Second-order bounds on the dipole moment μ_z of 1-cyanonaphthalene

1-Cyanonaphthalene, C₁₁H₇N, has the SMILES N#Cc1cccc2ccccc12, whose order numbers its heavy atoms. It is held planar, with these (y, z) in Å: N1 (−1.93, 3.48), C2 (−1.09, 2.67), C3 (−0.06, 1.67), C4 (1.27, 2.06), C5 (2.30, 1.10), C6 (1.99, −0.25), C7 (0.64, −0.69), C8 (0.30, −2.07), C9 (−1.01, −2.48), C10 (−2.05, −1.52), C11 (−1.76, −0.17), C12 (−0.42, 0.28). Hydrogens lie on the outer bisectors, with C–H = 1.09 Å. Ĥ is the Coulomb Hamiltonian of 8 of its 12 valence π electrons (72 electrons in all are frozen) in 8 orbitals: π₃² π₄² π₅² π₆² of Hartree–Fock (RHF) in 6-31G, and the lowest 4 of the 6 virtual π combinations closest to the STO-3G space. Its rounded integrals define a finite-basis problem, not the continuum one. Energies are in Eh, with totals counted from E(RHF) = −474.907 Eh. The Fock levels are π₃ −0.458 (21% on C5), π₄ −0.396 (15% each on C11 and C8), π₅ −0.340, π₆ −0.305, π₇ 0.123 (21% on C6), π₈ 0.189, π₉ 0.238 and π₁₀ 0.327. Percentages are uncertified weights of orbitals on atoms and, below, of vectors in excitations i → a of the RHF determinant (only the largest are listed).

ψ is the lowest of 1764 ¹A′ states (in Cs), and A is the dipole moment μ_z, Σqz over all charges q, about the centre of nuclear charge (in D). Operators are projected on these states. Enclose ⟨A⟩ in ψ with a width quadratic in the error of the trial states φ: the normalized Møller–Plesset wavefunctions through a given order. A sharp floor under the second level may be used. Bounds are rounded outwards. Widths are taken from the printed bounds; other table entries, intermediate steps and diagnostics use unrounded values.

As exceptions, shares of the width and ratios quoted in the text come from the printed numbers. The bound s on the sine of φ's angle to ψ is rounded up.

The one-electron matrix of A has the rounded eigenvalues −10.61, −8.3, −3.96, 1.2, 3.11, 3.5, 9.8, 10.02, and the frozen electrons add −11.61. Filling the unrounded ones from either end with 4 pairs gives A₋ = −55 ≤ A ≤ A₊ = 41.3. The second ¹A′ level (51% π₅ → π₇), rounded down, is β = 0.189. A verified Cholesky factorization of Ĥ − β plus a rank-one term proves that only ψ lies below it (this step needs the whole matrix, and is not timed below). Let E and a be the means in φ, r = (Ĥ − E)φ, σ = ‖r‖ and f = (A − a)φ. By Temple and Eckart, the sine of φ's angle to ψ is at most s = σ/√(σ² + (β − E)²).

For x ⊥ φ, subtracting [Ĥ, |x⟩⟨φ| − |φ⟩⟨x|] from A leaves ⟨A⟩ unchanged since ψ is an eigenstate (the hypervirial theorem). In φ, the mean becomes a′ = a − 2⟨r, x⟩ and the spread ρ = ‖f − Kx‖, where K is Ĥ − E projected off φ. Splitting ψ along and across φ then puts ⟨A⟩ between a′ ∓ 2sρ + s²(A∓ − a′ ∓ 2σ‖x‖), and solving Kx ≈ f removes the term linear in s.

Order 4 has E = −0.0637 and σ = 0.01413, so s = 0.01413/√(0.01413² + 0.2527²) ≈ 0.0559. It has a = −3.776, ‖f‖ = 8.174 and ⟨r, f⟩ = −0.00173. On f, K has mean 0.38900 and root mean square 0.40070, so the best multiple is x = (0.38900/0.40070²) f = 2.42 f, with ρ = 8.174×√(1 − (0.38900/0.40070)²) ≈ 1.96. With x minimizing ρ among m vectors f, Kf, …:
m | ms | ρ | ‖x‖ | a′ | 2sρ | lower | upper
0 | – | 8.17 | 0 | −3.776 | 0.913 | −4.9 | −2.7
1 | 8 | 1.96 | 19.8 | −3.767 | 0.219 | −4.15 | −3.40
2 | 23 | 0.856 | 21.5 | −3.758 | 0.0956 | −4.02 | −3.51
4 | 47 | 0.257 | 22.1 | −3.751 | 0.0287 | −3.95 | −3.58
8 | 76 | 0.0283 | 22.3 | −3.750 | 0.00316 | −3.92 | −3.60
16 | 110 | 0.000299 | 22.3 | −3.750 | 3.34×10⁻⁵ | −3.92 | −3.60

At m = 8 the bounds are −3.750 − 0.00316 − 0.00312×(51.25 + 0.63) and −3.750 + 0.00316 + 0.00312×(45.05 + 0.63). The two terms in ρ are then 2.0% of the width, against 83% at m = 0. The last x is 28% π₆ → π₇, 24% π₅ → π₇ and 19% π₆ → π₈, and its largest contributions to a′ − a are 0.0072 (π₆ → π₇), 0.0045 (π₅ → π₇) and 0.0017 (π₅ π₆ → π₇ π₈).

Diagonalization gives −3.7508, from which these errors are counted. Each row uses the first m within 15% of its best width, and the last column divides its width by 0.0660, the distance from RHF's −3.8168 to the uncertified true −3.7508 (A₋ or A₊ marks a bound no better than that):
φ | dimension | σ | s | error of a | of the last a′ | width at m = 0 | m used | lower | upper | relative width
RHF | 1 | 0.215 | 0.752 | −0.066 | 0.11 | 85 | 1 | −45 | 34 | 1200
order 1 | 153 | 0.0864 | 0.338 | −0.079 | 0.022 | 24 | 4 | −11 | 3 | 210
order 2 | 1195 | 0.0450 | 0.178 | −0.068 | 0.0069 | 9.1 | 4 | −5.6 | −2.1 | 53
order 3 | 1747 | 0.0250 | 0.0989 | −0.045 | 0.0021 | 4.3 | 4 | −4.4 | −3.2 | 18
order 4 | 1764 | 0.0141 | 0.0559 | −0.025 | 0.00063 | 2.2 | 8 | −3.92 | −3.60 | 4.8
order 6 | 1764 | 0.00444 | 0.0176 | −0.0052 | 4.7×10⁻⁵ | 0.61 | 8 | −3.768 | −3.736 | 0.48
order 8 | 1764 | 0.00132 | 0.00522 | −0.00039 | 3.1×10⁻⁶ | 0.18 | 16 | −3.7523 | −3.7495 | 0.042

From order 1 to order 8, s falls 65-fold, the plain width 130-fold and the corrected one 5000-fold. The RHF value, −3.81683, is first excluded by order 6, and order 8 proves that correlation in this space raises ⟨A⟩ by 0.0645 to 0.0674 D. ⟨A⟩ is negative, as order 2 is the first to prove. Of the uncertified shift, 0.066, changes of occupation (chiefly π₄ −0.040, π₅ −0.054, π₆ −0.072, π₇ +0.074 and π₈ +0.053) supply −0.205. The other 0.271 is off-diagonal, A_pq times the density matrix, with its largest terms from π₇–π₉ (2×6.12×0.00899 ≈ 0.11), π₆–π₇ (2×3.24×0.0154 ≈ 0.10) and π₅–π₇ (2×3.24×0.0137 ≈ 0.089).